Closed-form bounds for a C₂₃H₁₇ radical with four hexagons in the Hubbard model

The molecule is C₂₃H₁₇, with the SMILES [CH2]c1c2ccccc2cc2cc(C=Cc3ccccc3)ccc12. Its 23 carbons, numbered in that order, have one π orbital each, and the 26 bonds are 1–2–…–20, 21–22–23, 2–23, 3–8, 10–23, 12–21 and 15–20. The Hamiltonian is H = −t Σ hᵢⱼ + U Σ nᵢ↑nᵢ↓, where hᵢⱼ = Σσ (c†ᵢσ cⱼσ + h.c.) hops along a bond. Here t = 1 and U = 12, so energies are in units of t.

We bracket E₀, the lowest energy of this finite lattice model with 23 π electrons, from the bond graph and its spectrum. Working figures are rounded, while bounds come from interval arithmetic.

Bounds are rounded outwards (lower ones down, upper ones up), and working figures to the nearest. Gaps and percentages come from the printed bounds, and a percentage after “at least” is rounded down.

The graph is bipartite, with the 12 atoms 1, 3, 5, 7, 9, 11, 13, 15, 17, 19, 21 and 23 on one sublattice and 11 on the other, so by Lieb's theorem the ground state has spin 1/2. Its adjacency matrix A has one zero eigenvalue, and the others are ±x, where y = x² solves y¹¹ − 26y¹⁰ + 289y⁹ − … − 224 = 0. So x = 2.4747, 2.1794, 2.0441, 1.6987, 1.4973, 1.3458, 1.0994, 1 (twice), 0.7568 and 0.4766. Dropping the repulsion gives E₀ ≥ −2Σx ≥ −31.146.

Langer and Mattis's bound splits H − 69 by spin, into two copies of Tσ + 3Σsᵢ(nᵢσ − ½), where Tσ is one spin's hopping and sᵢ = 2nᵢ,−σ − 1 = ±1 is conserved. With s the diagonal matrix of those signs, each is at least −½tr√(A² + 9 − 3(As + sA)). Changing sign on one sublattice reverses only the last term, so by concavity it can be dropped:
E₀ ≥ 69 − tr√(A² + 9) ≈ 69 − 2(3.8890 + 3.7081 + 3.6302 + 3.4475 + 3.3529 + 3.2880 + 3.1951 + 2×3.1623 + 3.0940 + 3.0376) − 3 = −7.9340, and the certified bound is E₀ ≥ −7.935.

Counting closed walks avoids the eigenvalues. From tr A² = 52, Jensen's inequality gives E₀ ≥ 69 − 23√(52/23 + 9) ≥ −8.182. The graph has 26 bonds, 36 two-bond paths, 49 three-bond paths, seven three-armed stars and four 6-cycles, so tr A⁴ = 2×26 + 4×36 = 196 and tr A⁶ = 2×26 + 12×36 + 6×49 + 12×7 + 12×4 = 910. The Gauss rule with these moments of y = x² has nodes at the roots of 902y² − 5369y + 4452, 0.9958 and 4.9565, with weights 15.6537 and 7.3463. It can only overestimate √(y + 9), whose fourth derivative is negative, so E₀ ≥ −7.936, which recovers 99.6% of the 0.247 that Jensen lost.

For upper bounds, let the two spins fill the negative levels of −A with opposite staggered potentials ±Δ. At Δ = 5.8, with ω = √(x² + Δ²), each eigenvalue ±x contributes −x²/ω to the hopping energy and Δ/ω to the total staggered moment.

x | eigenvalues | ω | x²/ω | Δ/ω
2.4747 | 2 | 6.3059 | 0.9712 | 0.9198
2.1794 | 2 | 6.1959 | 0.7666 | 0.9361
2.0441 | 2 | 6.1497 | 0.6794 | 0.9431
1.6987 | 2 | 6.0436 | 0.4775 | 0.9597
1.4973 | 2 | 5.9902 | 0.3743 | 0.9682
1.3458 | 2 | 5.9541 | 0.3042 | 0.9741
1.0994 | 2 | 5.9033 | 0.2047 | 0.9825
1.0000 | 4 | 5.8856 | 0.1699 | 0.9855
0.7568 | 2 | 5.8492 | 0.0979 | 0.9916
0.4766 | 2 | 5.8195 | 0.0390 | 0.9966
0.0000 | 1 | 5.8000 | 0.0000 | 1.0000

The hopping energy is −8.5092, and the moment per atom is m = 0.96893. Each atom's double occupancy is (1 − mᵢ²)/4, and uneven moments only lower the total, so this spin-density wave's repulsion is at most 69(1 − m²) ≈ 4.2211, and E₀ ≤ −4.288. A self-consistent unrestricted determinant reaches −4.292, with |n↑ − n↓| = 0.99 (1), 0.97 (4, 5, 6, 7, 9, 11, 13, 14, 16, 17, 18, 19, 20, 21, 22) and 0.96 (2, 3, 8, 10, 12, 15, 23) on the atoms in brackets.

A product of singlets puts the six-electron ground state on the hexagons {3, 4, 5, 6, 7, 8}, {10, 11, 12, 21, 22, 23} and {15, 16, 17, 18, 19, 20} (at most −1.3998 each) and the two-electron one on 1–2 and 13–14 (6 − √40 = −0.3246 each), and leaves one electron on atom 9. The other six bonds average to zero, so E₀ ≤ −4.848.

With the product of singlets, −7.935 ≤ E₀ ≤ −4.848, a gap of 64% of that state's binding energy from separate atoms. A matrix-product state of bond dimension 200 reaches −5.636, so at least 25% of that gap is on the upper side. Redoing the closed-form constructions at other U gives:

U | E₀ ≥ | ≤ spin-density wave | ≤ product of singlets | gap to the best of these
0.5 | −28.547 | −28.276 | −25.356 | 0.96%
1 | −26.238 | −25.413 | −22.926 | 3.2%
2 | −22.384 | −19.767 | −18.700 | 13%
4 | −16.936 | −11.952 | −12.662 | 34%
8 | −10.964 | −6.353 | −7.088 | 55%
16 | −6.164 | −3.230 | −3.673 | 68%